A donor in a square quantum well in a strong magnetic field

A unit charge sits at the origin, and the electron is kept to 0 < z < 2 by hard walls, with no image forces. In effective atomic units the nonrelativistic electron has H = ½(p + A)² − 25 − 1/r, with A = 25(−y, x, 0), so B = 50, and the lowest Landau level is at 0. In the 3D continuum, enclose E, the lowest level with L_z = −2.

Bounds, including those on constants and percentages, are rounded outwards (lower ones down, upper ones up), as are the least and greatest depths. Gaps and percentages come from the printed numbers.

Since 1/r ≤ 1/z, one-dimensional hydrogen gives E ≥ −1/2. Binding is measured from the empty well's lowest level, (1/8)π² ≈ 1.233701.

The Landau level n costs 50n. Let Vₙ(z) be the attraction's element between levels 0 and n. A unit charge at the origin has V₀ = 5·[(3 − 4ζ² + 4ζ⁴)g + 6ζ − 4ζ³]/8, with ζ = 5·|z| and g = √π exp(ζ²) erfc ζ. That peaks at (3/8)√(25π) ≤ 3.33, where (Vₙ/V₀)² = 1/12, 3/128 and 5/512 for n = 1, 2, 3, and falls as 1/|z| − 0.06/|z|³. On n ≥ 1, a computed matrix norm gives 1/r ≤ 0.53n√B, so the attraction and E use at most 0.53/√50 + 1.2338/50 ≤ 0.1 of those levels' cost. Completing the square on them puts E between the lowest levels of the 1D wells V₀ and
  W = V₀ + Y/0.9,  Y = Σ Vₙχₙ over all n ≥ 1.
Freezing z gives χₙ = Vₙ/(50n), and Schur's test allows the smoothed χₙ = (50n + ½p_z²)⁻¹Vₙ, taken on the whole line. The table's Y is summed from unrounded Vₙ.
z | axial attraction | V₀ | V₁ | V₂ | frozen Y | smoothed Y
0 | ∞ | 3.32 | 0.959 | 0.51 | 0.022 | 0.018
0.075 | 13.3 | 3.19 | 0.849 | 0.42 | 0.017 | 0.015
0.15 | 6.67 | 2.89 | 0.646 | 0.27 | 0.0093 | 0.0090
0.3 | 3.33 | 2.26 | 0.331 | 0.096 | 0.0023 | 0.0026
0.6 | 1.67 | 1.45 | 0.0962 | 0.014 | 1.9e-4 | 2.2e-4
1.5 | 0.667 | 0.650 | 0.00928 | 3.1e-4 | 1.7e-6 | 1.8e-6

The nodes of u″ = −q²u, q² = 2(depth + ε), count the levels below ε. Take ε = 0.05 with the frozen W's greatest depth in each step, and ε = 0.2 with V₀'s least. Start from u(0) = 0, and carry q and u′/u unrounded.
z | greatest | q | final u′/u | least | q | final u′/u
0 to 0.22 | 3.35 | 2.61 | 4.04 | 2.58 | 2.36 | 4.13
0.22 to 0.31 | 2.6 | 2.30 | 2.60 | 2.22 | 2.20 | 2.68
0.31 to 0.38 | 2.24 | 2.14 | 1.92 | 1.98 | 2.09 | 2.00
0.38 to 0.46 | 2 | 2.02 | 1.38 | 1.76 | 1.98 | 1.45
0.46 to 0.53 | 1.77 | 1.91 | 1.02 | 1.59 | 1.89 | 1.08
0.53 to 0.6 | 1.6 | 1.82 | 0.736 | 1.45 | 1.82 | 0.791
0.6 to 0.69 | 1.46 | 1.74 | 0.433 | 1.3 | 1.73 | 0.484
0.69 to 0.76 | 1.31 | 1.65 | 0.235 | 1.2 | 1.67 | 0.278
0.76 to 0.85 | 1.21 | 1.59 | 0.00613 | 1.08 | 1.60 | 0.0447
0.85 to 0.95 | 1.1 | 1.52 | −0.226 | 0.988 | 1.54 | −0.194
0.95 to 1.04 | 0.991 | 1.44 | −0.423 | 0.911 | 1.49 | −0.402
1.04 to 1.16 | 0.914 | 1.39 | −0.691 | 0.825 | 1.43 | −0.684
1.16 to 1.3 | 0.828 | 1.33 | −1.04 | 0.742 | 1.37 | −1.05
1.3 to 1.5 | 0.745 | 1.26 | −1.74 | 0.648 | 1.30 | −1.78
1.5 to 2 | 0.651 | 1.18 | −190 | 0.492 | 1.18 | 215 (after a node)
With 0 and 1 nodes, 0.05 ≤ E ≤ 0.2.

With fine steps, and χ₁ to χ_N smoothed and used in the trial f(z)(|0⟩ + Σχₙ|n⟩):
N | lower | upper | gap/binding | seconds
0 | 0.12791 | 0.12837 | 0.042% | 0.09
1 | 0.12788 | 0.12813 | 0.023% | 0.09
3 | 0.12788 | 0.12812 | 0.022% | 0.1
10 | 0.12788 | 0.12811 | 0.021% | 0.1
Relative gaps use the electron's binding energy at the best upper bound, 1.105591. The adiabatic approximation, which keeps V₀ alone, has its level between 0.12828 and 0.12837. So the fine steps account for a gap of at most 0.0082%, and that approximation misses between 0.015% and 0.042% of the binding. The binding energy is overstated 1.57 times by 1/r ≤ 1/z.

The adiabatic state has ⟨V₀⟩ ≈ 1.15, ⟨z⟩ ≈ 0.92 and √⟨z²⟩ ≈ 0.990 (uncertified), and rms distance from the axis √(6/50) ≈ 0.346.

Varying the lower wall's z at fixed width:
lower wall's z | lower | upper
0 | 0.12788 | 0.12811
−0.25 | −0.28868 | −0.28815
−0.5 | −0.76876 | −0.76793
−0.75 | −1.08866 | −1.08766
−1 | −1.1918 | −1.1907